Testing a local energy checked on a grid for a quadratic-plus-sextic potential in five dimensions

(a) A particle in five dimensions has H = −∇² + V with V = 4r⁶ − 9r² (ħ²/2m = 1). E₀ is its lowest energy with angular momentum ℓ = 1. Writing ψ = rYf(r), with Y a spherical harmonic, makes f a radial function in 7 dimensions, with ∇²f = f″ + 6f′/r and weight r⁶. Let C be the least value of Hξ/ξ at r = 1/2, 1, 3/2 and 2, where ξ > 0 stands for f and has −ξ′/ξ = 2r³ + 2/3. Prove or refute the claim E₀ ≥ C.
(b) E₀ is its lowest energy with angular momentum ℓ = 3. Writing ψ = r³Yf(r), with Y a spherical harmonic, makes f a radial function in 11 dimensions, with ∇²f = f″ + 10f′/r and weight r¹⁰. Let C be the least value of Hξ/ξ at r = 1/2, 1, 3/2 and 2, where ξ > 0 stands for f and has −ξ′/ξ = r³ + 4. The rest is as in (a).

Bounds are rounded outwards (lower ones down, upper ones up), and in the proof C is rounded towards E₀. Gaps and percentages come from the rounded numbers as printed.

(a) The local energy is 4r⁶ − 9r² + (18r² + 4/r) − (4r⁶ + 8r³/3 + 4/9) = −8r³/3 + 9r² − 4/9 + 4/r, with the values
  r = 1/2: −1/3 + 9/4 − 4/9 + 8 = 341/36
  r = 1: −8/3 + 9 − 4/9 + 4 = 89/9
  r = 3/2: −9 + 81/4 − 4/9 + 8/3 = 485/36
  r = 2: −64/3 + 36 − 4/9 + 2 = 146/9
so C = 341/36 < 9.48. But at r = 5 it is −1000/3 + 225 − 4/9 + 4/5 = −4859/45, which is lower, so Barta's inequality with ξ does not give C.

For real W(r), integrating ‖f′ + Wf‖² by parts gives H = A†A + U, with A = d/dr + W and U = V + div W − W², where div W = W′ + 6W/r (it is enough to treat f that vanish near r = 0). As A†A ≥ 0, E₀ ≥ inf U, and a number lies under U if the difference can be written with no negative term. With W = br³ + a, U = (4 − b²)r⁶ − 2abr³ + (9b − 9)r² − a² + 6a/r, and inf U is largest near a = 1.00 and b = 1.98. For W = 39r³/20 + 21/20,
  div W = 351r²/20 + 63/(10r) and W² = 1521r⁶/400 + 819r³/200 + 441/400
  U = 79r⁶/400 − 819r³/200 + 171r²/20 − 441/400 + 63/(10r)
  r(U − 157/16) = 79r⁷/400 − 819r⁴/200 + 171r³/20 − 2183r/200 + 63/10 = (r − 1)²[(r − 3/2)²(79r³/400 + 79r²/80 + 4977r/1600 + 197/80) + 537r²/400 + 11111r/6400] + (147/320)(r − 9/7)² ≥ 0
so E₀ ≥ 157/16 > 9.81. That exceeds C, so the claim is true here.

Upper bound. The mean energy of any trial state is at least E₀. The state f = e^(−ar²/2) has ⟨rⁿ⁺²⟩/⟨rⁿ⟩ = (n + 7)/(2a), and kinetic energy 7a/2. So ⟨H⟩ = 7a/2 + 693/(2a³) − 63/(2a), which has a minimum near a = 3.65, and a = 4 gives E₀ ≤ 14 + 693/128 − 63/8 = 1477/128 < 11.54.

A more flexible state does better. Take f = (1 + 20r²/3)φ with φ = e^(−5r²/2), so that f′/φ = 25r/3 − 100r³/3. Averaging over the normalized φ², ⟨rⁿ⁺²⟩/⟨rⁿ⟩ = (n + 7)/10, so ⟨r²⟩ = 7/10, ⟨r⁴⟩ = 63/100, ⟨r⁶⟩ = 693/1000, ⟨r⁸⟩ = 9009/10000 and ⟨r¹⁰⟩ = 27027/20000. Then
  norm = ⟨400r⁴/9 + 40r²/3 + 1⟩ = 28 + 28/3 + 1 = 115/3
  kinetic = ⟨10000r⁶/9 − 5000r⁴/9 + 625r²/9⟩ = 770 − 350 + 875/18 = 8435/18
  potential = ⟨1600r¹⁰/9 + 160r⁸/3 − 396r⁶ − 120r⁴ − 9r²⟩ = 6006/25 + 6006/125 − 68607/250 − 378/5 − 63/10 = −1701/25
and E₀ ≤ (8435/18 − 1701/25)/(115/3) < 10.45.

So 9.81 ≤ E₀ ≤ 10.45, a gap of 4.2% of the height above the bottom of the well (15.4). Numerically (uncertified) E₀ ≈ 10.229. On the same scale the lower bound misses it by 2.7%, and the upper bounds 11.54 and 10.45 by 8.5% and 1.4%. C ≈ 9.472 lies below the numerical E₀ by 4.9% of that scale.

(b) The local energy is 4r⁶ − 9r² + (13r² + 40/r) − (r⁶ + 8r³ + 16) = 3r⁶ − 8r³ + 4r² − 16 + 40/r, with the values
  r = 1/2: 3/64 − 1 + 1 − 16 + 80 = 4099/64
  r = 1: 3 − 8 + 4 − 16 + 40 = 23
  r = 3/2: 2187/64 − 27 + 9 − 16 + 80/3 = 5153/192
  r = 2: 192 − 64 + 16 − 16 + 20 = 148
so C = 23. But at r = 4/3 it is 4096/243 − 512/27 + 64/9 − 16 + 30 = 4618/243, which is lower, so Barta's inequality with ξ does not give C.

For real W(r), integrating ‖f′ + Wf‖² by parts gives H = A†A + U, with A = d/dr + W and U = V + div W − W², where div W = W′ + 10W/r (it is enough to treat f that vanish near r = 0). With W = br³ + a, U = (4 − b²)r⁶ − 2abr³ + (13b − 9)r² − a² + 10a/r, and inf U is largest near a = 1.67 and b = 1.98. For W = 31r³/16 + 27/16,
  div W = 403r²/16 + 135/(8r) and W² = 961r⁶/256 + 837r³/128 + 729/256
  U = 63r⁶/256 − 837r³/128 + 259r²/16 − 729/256 + 135/(8r)
  r(U − 119/5) = 63r⁷/256 − 837r⁴/128 + 259r³/16 − 34109r/1280 + 135/8 = (r − 1)²[(r − 4/3)²(63r³/256 + 147r²/128 + 861r/256 + 879/1280) + 2633r²/3840 + 737r/3840] + (12493/960)(r − 34/31)² ≥ 0
so E₀ ≥ 119/5 = 23.8. That exceeds C, so the claim is true here.

Upper bound. Take f = φ = r² e^(−3r²), so that f′/φ = 2/r − 6r. Averaging over the normalized φ², ⟨rⁿ⁺²⟩/⟨rⁿ⟩ = (n + 15)/12, so ⟨1/r²⟩ = 12/13, ⟨r²⟩ = 5/4 and ⟨r⁶⟩ = 1615/576. Then
  kinetic = ⟨36r² − 24 + 4/r²⟩ = 45 − 24 + 48/13 = 321/13
  potential = ⟨4r⁶ − 9r²⟩ = 1615/144 − 45/4 = −5/144
and E₀ ≤ 321/13 − 5/144 = 46159/1872 < 24.66.

So 23.80 ≤ E₀ ≤ 24.66, a gap of 2.9% of the height above the bottom of the well (29.6). Numerically (uncertified) E₀ ≈ 24.400. On the same scale the lower bound misses it by 2.0%, and the upper by 0.88%. C = 23 lies below the numerical E₀ by 4.7% of that scale.